Barta bounds for the 5gφ level of ClH¹⁷⁺ at R = 0.8

An electron in ℝ³ has H = −½Δ − 17/r_A − 1/r_B in atomic units, with A and B fixed 0.8 apart. With ξ = (r_A+r_B)/0.8 and η = (r_B−r_A)/0.8, 5gφ is ρ³e^(3iφ)f(ξ)g(η), in cylindrical ρ and φ, where f has no node and g has one node. We enclose its energy E without any integral.

Bounds are rounded outwards (lower ones down, upper ones up). Gaps come from the printed bounds.

For E = −(25/8)p², 2r_Ar_B(H−E) acts on fg as the sum of
X = −(ξ²−1)∂² − 8ξ∂ + p²(ξ²−1) − 14.4ξ and Y = −(1−η²)∂² + 8η∂ + p²(1−η²) − 12.8η.
X's lowest eigenvalue α and Y's second β grow with p and cancel at 5gφ, so α + β ≥ 0 at some p proves E ≥ −(25/8)p². Barta's inequality, applied between the nodes, keeps them within the ranges of Xf/f and Yg/g for trial functions with the right numbers of nodes. These ratios have poles unless Xf and Yg vanish at the nodes.

From below, take p = 1.4365, t = (ξ−1)/(ξ+1) in [0,1), and f = (ξ+1)^(1.0122) e^(−1.4365ξ)h(t). Then Xf/f has the term (2.873×5.0122 − 14.4)ξ ≥ 0.0000506, and the rest is −6.9569 − 4.0611t − [t(1−t)²h″ + (4 − 5.7216t − 4.0244t²)h′]/h. Put h = exp(∫v dt) with v = 0.405. That makes the rest
−8.5769 − 1.9079t + 1.9579t² − 0.1640t³,
whose turning and end values are −8.5769 at t = 0, −9.0626 at 0.52 and −8.6909 at 1. Adding the ξ term's 0.0000506, α ≥ −9.063.
Put g = (η−0.2955)exp(∫v dη) with v = ℓ + (η−0.2955)(0.0357 − 0.008η), where ℓ ≈ 1.2951 has the least degree that makes Yg vanish at 0.2955. Then Yg/g = 2.0635 − 12.8η − 2.0635η² − (1−η²)(1.6881 + 0.0818η − 0.0191η² − 0.0006η³ + (6×10⁻⁵)η⁴) + 8η(1.2845 + 0.0381η − 0.008η²) − (−8.6940 − 2.6062η − 0.0714η² + 0.016η³), the last bracket coming from differentiating the factor (η−0.2955). That is
9.0694 + 0.0007η + 0.0196η² + 0.0024η³ − 0.0192η⁴ − 0.0006η⁵ + (6×10⁻⁵)η⁶,
whose turning and end values are 9.0674 at η = −1, 9.0733 at −0.67, 9.0694 at −0.02, 9.0758 at 0.76 and 9.0724 at 1. So β ≥ 9.067, α + β ≥ 0.004, and E ≥ −(25/8)(1.4365)² ≥ −6.4486. Here and below, coefficients are shown rounded, but each step and value uses the exact ones.

From above, take p = 1.41, and f = (ξ+1)^(1.1) e^(−1.41ξ)h(t). Then Xf/f has the term (2.82×5.1 − 14.4)ξ ≤ −0.018, and the rest is −7.502 − 4.51t − [t(1−t)²h″ + (4 − 5.44t − 4.2t²)h′]/h. Put h = exp(∫v dt) with v = 0.47. That makes the rest
−9.382 − 2.174t + 2.416t² − 0.221t³,
whose turning and end values are −9.382 at t = 0, −9.893 at 0.48 and −9.361 at 1. Adding the ξ term's −0.018, α ≤ −9.37.
Put g = (η−0.29)exp(∫v dη) with v = ℓ + (η−0.29)(0.03 − 0.01η), where ℓ ≈ 1.267 has the least degree that makes Yg vanish at 0.29. Then Yg/g = 1.988 − 12.8η − 1.988η² − (1−η²)(1.615 + 0.063η − 0.024η² − 0.0007η³ + 0.0001η⁴) + 8η(1.258 + 0.033η − 0.01η²) − (−8.675 − 2.553η − 0.06η² + 0.02η³)
= 9.048 − 0.247η − 0.026η² − 0.037η³ − 0.024η⁴ − 0.0007η⁵ + 0.0001η⁶,
which runs from 9.282 at η = −1 to 8.713 at 1. So β ≤ 9.29, α + β ≤ −0.08, and E ≤ −(25/8)(1.41)² ≤ −6.21.

At p = 1.4365, α's floor −9.063 becomes −11.02 without the coefficient 0.405. At p = 1.4365, β's floor 9.067 becomes 6.33 with the node 0.2955 at 0.2455, 6.66 with the node 0.2955 at 0.3455, 8.69 without the coefficient 0.0357 and 8.98 without the coefficient −0.008. Without (ξ+1)^(1.0122), Xf/f would fall like −2.908ξ and give no bound.

Tuning p, the nodes and the polynomials in the two exponents, of the listed degrees in t and η, gives these bounds on E. It starts from a fit to the finite-difference results below. The slack is how far the floors lie under α and β at the true p.
degrees | lower | upper | gap/(−E) | slack under α, β | time
0, 1 | −7.01 | −5.69 | 20% | 2, 0.3 | 40 ms
0, 2 | −6.91 | −5.70 | 19% | 2, 0.02 | 60 ms
1, 3 | −6.45 | −6.32 | 2.0% | 0.02, 0.003 | 80 ms
1, 4 | −6.45 | −6.32 | 2.0% | 0.02, 8×10⁻⁵ | 90 ms
2, 5 | −6.4418 | −6.4395 | 0.036% | 0.004, 7×10⁻⁶ | 90 ms
3, 7 | −6.44089 | −6.44064 | 0.0039% | 8×10⁻⁵, <10⁻⁶ | 0.1 s
4, 9 | −6.4408724 | −6.4408638 | 0.00013% | 2×10⁻⁵, <10⁻⁶ | 0.1 s

Finite differences, uncertified, give E ≈ −6.44087 and α = −β ≈ −9.070, with g vanishing at η ≈ 0.295.